Ground-state phase diagram of the Ising model on the centred rectangular lattice

The infinite centred rectangular lattice consists of the integer points (x, y) with x + y even, with metric R² = x² + 2y². Each site has a spin σ = ±1, and H = Σ J σᵢσⱼ + Σ Y σᵢσⱼσₖσₗ, counting each pair once, with couplings labelled by symmetry class. Y acts on every image of the parallelogram (1,−1), (0,0), (1,1), (0,2) (2 per site).

class | R² | example | pairs per site
1 | 3 | (0,0) to (1,1) | 2
3 | 8 | (0,0) to (0,2) | 1

Bound the ground-state energy per site, E₀, for all real J₁, J₃ and Y.

With spatial averages C = ⟨σᵢσⱼ⟩ and U = ⟨σᵢσⱼσₖσₗ⟩, the energy per site is E = 2J₁C₁ + J₃C₃ + 2YU. An inequality that holds in every state of a small cluster can be averaged over all the cluster's symmetry images. That makes it a linear constraint on these moments in any configuration, periodic or not. Below, a, b, c, … are the values on a cluster's sites, in order, and brackets give the classes of their pairs.

On the triangle a (0,0), b (1,1), c (0,2) [ab, bc in class 1; ac in 3], ⟨(a−b+c)²⟩ = 3 − 4C₁ + 2C₃ ≥ 1, as the sum is odd, so L₁ = 1 − 2C₁ + C₃ ≥ 0.
On the sites of L₁, (a+b+c)² ≥ 1 gives L₂ = 1 + 2C₁ + C₃ ≥ 0.
On the parallelogram a (1,−1), b (0,0), c (1,1), d (0,2), add these lines, whose means follow the arrows:
  −(ab + cd) → −2C₁
  abcd → U
Over 2⁴ states the least sum is −1, so L₃ = 1 − 2C₁ + U ≥ 0.
On the sites of L₃, add:
  −(ac + bd) → −2C₃
  abcd → U
Over 2⁴ states the least sum is −1, so L₄ = 1 − 2C₃ + U ≥ 0.
On the sites of L₃, add:
  ac + bd → 2C₃
  abcd → U
Over 2⁴ states the least sum is −1, so L₅ = 1 + 2C₃ + U ≥ 0.
On the sites of L₃, add:
  ab + cd → 2C₁
  abcd → U
Over 2⁴ states the least sum is −1, so L₆ = 1 + 2C₁ + U ≥ 0.

These, with the obvious 1 − U ≥ 0, enclose a polytope with 6 vertices. As E is linear, its least value at a vertex bounds E₀ from below.

vertex | k with Lₖ = 0 | C₁ | C₃ | U | E
I | 1, 3, 4 | 1 | 1 | 1 | 2J₁ + J₃ + 2Y
II | 1, 2, 5 | 0 | −1 | 1 | 2Y − J₃
III | 2, 4, 6 | −1 | 1 | 1 | J₃ + 2Y − 2J₁
IV | 2, 5, 6 | −1/3 | −1/3 | −1/3 | (−2J₁ − J₃ − 2Y)/3
V | 3, 4, 5, 6 | 0 | 0 | −1 | −2Y
VI | 1, 3, 5 | 1/3 | −1/3 | −1/3 | (2J₁ − J₃ − 2Y)/3

Periodic structures realize these:
I: σ = +1 everywhere.
II: σ = −1 only where x − y ≡ 0 mod 4 (2-site cell).
III: σ = −1 only where x ≡ 0 mod 2 (2-site cell).
IV: σ = −1 only where y ≡ 0 mod 3 (3-site cell).
V: σ = −1 only at (0,0), with periods (2,2), (2,−2) (4-site cell).
VI: σ = −1 only where y ≡ 0, 1, 2 mod 6 (6-site cell).

As all 6 are realized, the bound is always exact. A realized vertex is a ground state wherever no adjacent vertex (in brackets) is lower:
I: J₁ + J₃ ≤ 0 (II), J₁ ≤ 0 (III), 2J₁ + J₃ + 4Y ≤ 0 (V), J₁ + J₃ + 2Y ≤ 0 (VI).
II: J₁ + J₃ ≥ 0 (I), J₃ ≥ J₁ (III), J₃ ≥ J₁ + 4Y (IV), J₁ + J₃ ≥ 4Y (VI).
III: J₁ ≥ 0 (I), J₁ ≥ J₃ (II), J₁ ≥ J₃ + 2Y (IV), 2J₁ ≥ J₃ + 4Y (V).
IV: J₁ + 4Y ≥ J₃ (II), J₃ + 2Y ≥ J₁ (III), 2J₁ + J₃ ≥ 4Y (V).
V: 2J₁ + J₃ + 4Y ≥ 0 (I), J₃ + 4Y ≥ 2J₁ (III), 4Y ≥ 2J₁ + J₃ (IV), 2J₁ + 4Y ≥ J₃ (VI).
VI: J₁ + J₃ + 2Y ≥ 0 (I), 4Y ≥ J₁ + J₃ (II), J₃ ≥ 2J₁ + 4Y (V).

The last table starts from the box in which each moment has its own range, and admits the Lₖ by cluster size. It counts the region's vertices and those that a structure realizes. The searches whose results were kept took 0.6 s.

inequalities | vertices | realized | relative volume
none | 8 | 2 | 4.50
up to 3 sites | 6 | 3 | 2.25
up to 4 sites | 6 | 6 | 1.00